The vertical singlet–triplet gap of the resorufin anion, by partitioning

The resorufin anion, C₁₂H₆NO₃⁻, has the SMILES O=c1ccc2nc3ccc([O-])cc3oc-2c1, whose order numbers its heavy atoms. It is held planar, with these (y, z) in Å and their images under y → −y: O1 (−4.74, −1.34), C2 (−3.65, −0.73), C3 (−3.59, 0.74), C4 (−2.41, 1.42), C5 (−1.15, 0.74), N6 (0, 1.43), C12 (2.36, −1.41), C13 (1.19, −0.70), O14 (0, −1.39). Hydrogens lie on the outer bisectors, with C–H = 1.09 Å. Ĥ is the Coulomb Hamiltonian of 18 π electrons (92 more are frozen) in 11 orbitals: π₁² π₂² π₃² π₄² π₅² π₆² π₇² π₈² π₉² of Hartree–Fock (RHF) in 6-31G, and the lowest 2 of the 7 virtual π combinations closest to the STO-3G space. Its rounded integrals define a finite-basis problem, not the continuum one. Energies are in mEh, with totals counted from E(RHF) = −736.647 Eh. The Fock levels are π₁ −543 (52% on O14), π₂ −429 (23% on O14), π₃ −427 (14% each on C10 and C2), π₄ −395 (18% each on O1 and O11), π₅ −335 (18% each on O1 and O11), π₆ −262, π₇ −247 (19% each on C3 and C9), π₈ −208 (25% each on C12 and C16), π₉ −124 (19% each on C5 and C7), π₁₀ 190 (27% on N6) and π₁₁ 327 (19% each on C13 and C15). Percentages are uncertified weights of orbitals on atoms and, below, of vectors in excitations i → a of the RHF determinant (only the largest are listed). The active orbitals are then relaxed to minimize the mean energy of the two states below (CASSCF), and keep their names.

Bound G = E(triplet) − E(singlet) between the lowest states of each spin in these orbitals (labels in C₂v), from growing sets of perturbatively selected configurations. Bounds are rounded outwards. Widths are taken from the printed bounds; other table entries, intermediate steps and diagnostics use unrounded values.

As an exception, the bounds on G come from the printed bounds on the two energies. The Ritz bound U is rounded up.

Each set starts from the heaviest configuration in its spin's lowest state, as found by an untimed diagonalization. The kept configurations give a Ritz bound U, with residual r. Replacing Ĥ's block among the others by anything smaller gives a lower bound, as a small Schur complement. Two choices are a flat floor q, and a scaled diagonal U + κ(D − U), with D each configuration's mean energy. The best q and κ are found from that whole block, and proved by Cholesky factorizations. For small r, the scaled bound is usually about U − e₂/κ, where e₂ = Σr²/(D − U) is the second-order correction.

The singlet (620 ¹A₁ states) starts from RHF's occupations. Its largest second-order terms are 6.27 (π₉² → π₁₀²), 2.66 (π₇ π₉ → π₁₀ π₁₁) and 2.45 (π₇² → π₁₀²). With a residual norm of 175.13 and q = 133, the flat bound is 67.70 − √(65.30² + 175.13²) ≈ −119.3.
kept | ms | U | ‖r‖ | q | flat bound | e₂ | κ | scaled bound | state that limits κ
1 | 96 | 2.4 | 175 | 133 | −119.3 | 41.0 | 0.36 | −81.3 | 38% π₉² → π₁₀²
5 | 90 | −8.9 | 155 | 162 | −101.5 | 27.5 | 0.49 | −58.8 | 19% π₈ → π₁₀
17 | 94 | −19.6 | 135 | 291 | −77.3 | 18.7 | 0.52 | −55.9 | 18% π₅ π₉ → π₁₀²
52 | 97 | −35.2 | 53.0 | 327 | −43.7 | 2.49 | 0.60 | −39.7 | 9.5% π₆ π₉ → π₁₀²
127 | 130 | −37.47 | 25.1 | 462 | −38.87 | 0.436 | 0.65 | −38.19 | 7.1% π₄ π₆ π₉ → π₁₀ π₁₁²
280 | 230 | −37.895 | 7.29 | 561 | −37.991 | 0.0323 | 0.68 | −37.946 | 5.8% π₄ π₅ π₆ → π₁₀ π₁₁²
With 127 kept, the scaled bound is 0.26 under the uncertified −37.929, and the flat one 0.94. Plain U − e₂ is no bound: with 5 kept it gives −36.4, above that −37.929.

The triplet (750 ³B₂ states) starts from π₉ → π₁₀. Its largest second-order terms are 5.05 (π₅ π₉ → π₁₀ π₁₁), 3.28 (π₉² → π₁₀ π₁₁) and 3.23 (π₇ → π₁₁). With a residual norm of 165.73 and q = 182, the flat bound is 129.65 − √(52.35² + 165.73²) ≈ −44.2.
kept | ms | U | ‖r‖ | q | flat bound | e₂ | κ | scaled bound | state that limits κ
1 | 180 | 77.4 | 166 | 182 | −44.2 | 42.9 | 0.39 | −2.4 | 22% π₈ π₉ → π₁₀²
6 | 130 | 66.6 | 145 | 183 | −38.2 | 29.3 | 0.47 | 12.1 | 39% π₅ → π₁₀
20 | 150 | 50.3 | 110 | 195 | −16.0 | 13.2 | 0.55 | 25.9 | 58% π₆ → π₁₀
59 | 180 | 41.2 | 64.7 | 196 | 11.9 | 4.22 | 0.56 | 33.2 | 56% π₆ → π₁₀
150 | 150 | 36.99 | 26.3 | 204 | 31.10 | 0.535 | 0.61 | 36.05 | 55% π₆ → π₁₀
338 | 390 | 36.460 | 7.29 | 738 | 36.378 | 0.0366 | 0.68 | 36.402 | 8.5% π₄ π₆ π₇ → π₁₀ π₁₁²
With 150 kept, the scaled bound is 0.37 under the uncertified 36.420, and the flat one 5.3. Plain U − e₂ is no bound: with 6 kept it gives 37.3, above that 36.420. Ignoring the signs outside the kept 150, as Gershgorin's discs do, would cut κ from 0.61 to −0.43.

Factorizations show that no other symmetry of either spin in this space falls below its bound. Row by row, with the better lower bound, G lies in [−4.8, 158.7], [21.0, 125.4], [45.5, 106.2], [68.4, 80.9], [73.52, 75.18] and [74.297, 74.406]. The last is [2.0217, 2.0247] eV, with a width of 0.15% of the uncertified |G| = 74.35 mEh. In this space the singlet is lower, as row 2 is the first to show.